Density-matrix conditions for an 11-site piece of the triangular lattice in the Hubbard model

The sites, with one orbital each, lie on a triangular grid:

     1
   2   3
 4       5   6   7
   8   9      10
    11

The 14 nearest-neighbour bonds are 1–2–3, 5–6–7, 8–9, 1–3, 2–4, 3–5, 4–8, 5–9, 6–10, 7–10, 8–11 and 9–11. The Hamiltonian is H = −t Σ hᵢⱼ + Σ εᵢnᵢ + U Σ nᵢ↑nᵢ↓, where hᵢⱼ = Σσ (c†ᵢσ cⱼσ + h.c.) hops along a bond. Here t = −1 and U = 12, so energies are in units of |t|. The site energy εᵢ is 1 on sites 2 and 8, and 0 elsewhere.

We bound E₀, the lowest energy of this finite lattice model with 12 electrons and any spin, by minimizing ⟨H⟩ under conditions that every two-electron density matrix obeys. The dual solutions are verified in interval arithmetic.

Bounds are rounded outwards (lower ones down, upper ones up). Gaps, gains and their percentages come from the printed numbers.

The one-electron levels are −2.085, −1.310, −1 (three times), −0.414, 0.099, 1.133, 2.183, 2.414 and 2.979, so 12 free electrons close a shell below a gap of 0.513. The best determinant found, with Sᶻ = 2, gives E₀ ≤ 10.613 and a Lanczos vector of spin 0 over 213,444 determinants gives E₀ ≤ 9.122, a correlation energy of 1.491.

Averaged over spin rotations and the four permutations of the sites that preserve H, the one- and two-electron density matrices have 1495 distinct entries, which fix ⟨H⟩ and are tied by ⟨Σnᵢ⟩ = 12 and ⟨c†c(Σnᵢ − 12)⟩ = 0. Condition D asks for ⟨A†A⟩ ≥ 0 for every combination A of products cc, which gives blocks of 66 singlet and 55 triplet pairs. Alone, it lets all 66 electron pairs take the ground state of two electrons with the one-body terms divided by 11. That energy is at least −0.3118 for a singlet and −0.3087 for a triplet, so E₀ ≥ 66×(−0.3118) = −20.5788. This puts 9.50 electrons in one orbital.

Q does the same for c†c†, and G for c†c less a constant, with 121 charge and 121 spin operators. T1 and T2 ask for ⟨A†A + AA†⟩ ≥ 0 with A made of ccc or of c†cc, in which three-electron terms cancel. Here their terms lie on at most two sites or on one of the 17 connected triples. Symmetry splits the blocks further.

conditions | largest block | seconds | E₀ ≥ | gap/correlation energy
DQ | 35 | 2.4 | 3.188 | 398%
DG | 59 | 3.7 | 4.965 | 279%
DQG | 59 | 4.7 | 7.084 | 137%
DQG + T1 | 69 | 5.5 | 8.009 | 75%
DQG + T2 terms within a bond | 59 | 4.6 | 7.583 | 103%
DQG + T2 terms on any two sites | 163 | 6.1 | 8.122 | 67%
DQG + T1 + T2 | 214 | 9.2 | 8.479 | 43%

The optima found violate the missing conditions by these lowest eigenvalues, for A with a unit vector of coefficients over distinct products of spin orbitals.

optimum | Q (singlet, triplet) | G (charge, spin) | T1 (spin ½, 3/2) | T2 (spin ½, 3/2)
D | −4.5, −4.5 | −18, −48 | −4.0, −3.0 | −28, −27
DQ | imposed | −0.83, −1.0 | −0.18, −0.11 | −0.98, −1.0
DG | −0.20, −0.052 | imposed | −0.17, −0.030 | −0.27, −0.14
DQG | imposed | imposed | −0.062, −0.044 | −0.11, −0.078
DQG + T1 | imposed | imposed | imposed | −0.075, −0.083

A most violated T2 operator at the DQG optimum has 1%, 74% and 25% of its weight on one, two and three sites. Of the 1.395 that T1 and T2 gain together, T1 alone brings 66% and T2 within bonds 36%. Taking one block out of DQG lowers its unrounded bound by 2.072 for Q's singlets, 0.590 for G's spin block, 0.358 for D's singlets, 0.110 for G's charge block and 0.019 for Q's triplets, and by under 0.001 for D's triplets. Some of the uncertified optimal moments compare with the symmetry-averaged trial state's as follows.

moment | DQ | DQG | all five | trial state
⟨n₁⟩ | 1.094 | 1.083 | 1.080 | 1.072
⟨n₂⟩ | 1.072 | 1.070 | 1.054 | 1.052
⟨n₃⟩ | 1.107 | 1.109 | 1.119 | 1.123
⟨n₄⟩ | 1.076 | 1.073 | 1.049 | 1.042
⟨n₅⟩ | 1.077 | 1.108 | 1.109 | 1.124
⟨n₁↑n₁↓⟩ | 0.099 | 0.092 | 0.093 | 0.084
⟨n₂↑n₂↓⟩ | 0.083 | 0.087 | 0.082 | 0.076
⟨n₃↑n₃↓⟩ | 0.112 | 0.120 | 0.139 | 0.141
⟨n₄↑n₄↓⟩ | 0.084 | 0.082 | 0.066 | 0.058
⟨n₅↑n₅↓⟩ | 0.085 | 0.123 | 0.135 | 0.147
⟨h₁₂⟩ | −0.804 | −0.604 | −0.544 | −0.445
⟨h₁₃⟩ | −0.967 | −0.641 | −0.581 | −0.551
⟨h₂₃⟩ | −0.698 | −0.550 | −0.501 | −0.447
⟨h₂₄⟩ | −0.938 | −0.616 | −0.592 | −0.528
⟨h₃₅⟩ | −0.764 | −0.624 | −0.649 | −0.538
⟨S₁·S₂⟩ | −0.630 | −0.301 | −0.266 | −0.208
⟨S₁·S₃⟩ | −0.943 | −0.342 | −0.268 | −0.311
⟨S₂·S₃⟩ | −0.452 | −0.162 | −0.146 | −0.152
⟨S₂·S₄⟩ | −0.893 | −0.344 | −0.370 | −0.380
natural occupation 5 | 1.752 | 1.490 | 1.446 | 1.434
natural occupation 6 | 1.692 | 1.432 | 1.419 | 1.395
natural occupation 7 | 0.589 | 0.932 | 0.998 | 0.817
natural occupation 8 | 0.248 | 0.587 | 0.620 | 0.646

As the electron number N varies, the first three rungs give these lower bounds.

N | best determinant | trial spin | E₀ ≤ | DQ | DG | DQG | last gap/correlation energy
8 | −5.753 | 2 | −6.466 | −9.030 | −7.641 | −7.432 | 135%
9 | −4.075 | 3/2 | −4.872 | −8.901 | −6.849 | −6.530 | 208%
10 | −1.957 | 1 | −2.910 | −8.091 | −5.167 | −4.874 | 206%
11 | 0.160 | 1/2 | −0.561 | −5.159 | −1.543 | −1.392 | 115%
12 | 10.613 | 0 | 9.122 | 3.188 | 4.965 | 7.084 | 137%
13 | 21.426 | 1/2 | 19.105 | 13.715 | 12.759 | 17.401 | 73%
14 | 32.239 | 0 | 29.579 | 25.258 | 21.732 | 28.509 | 40%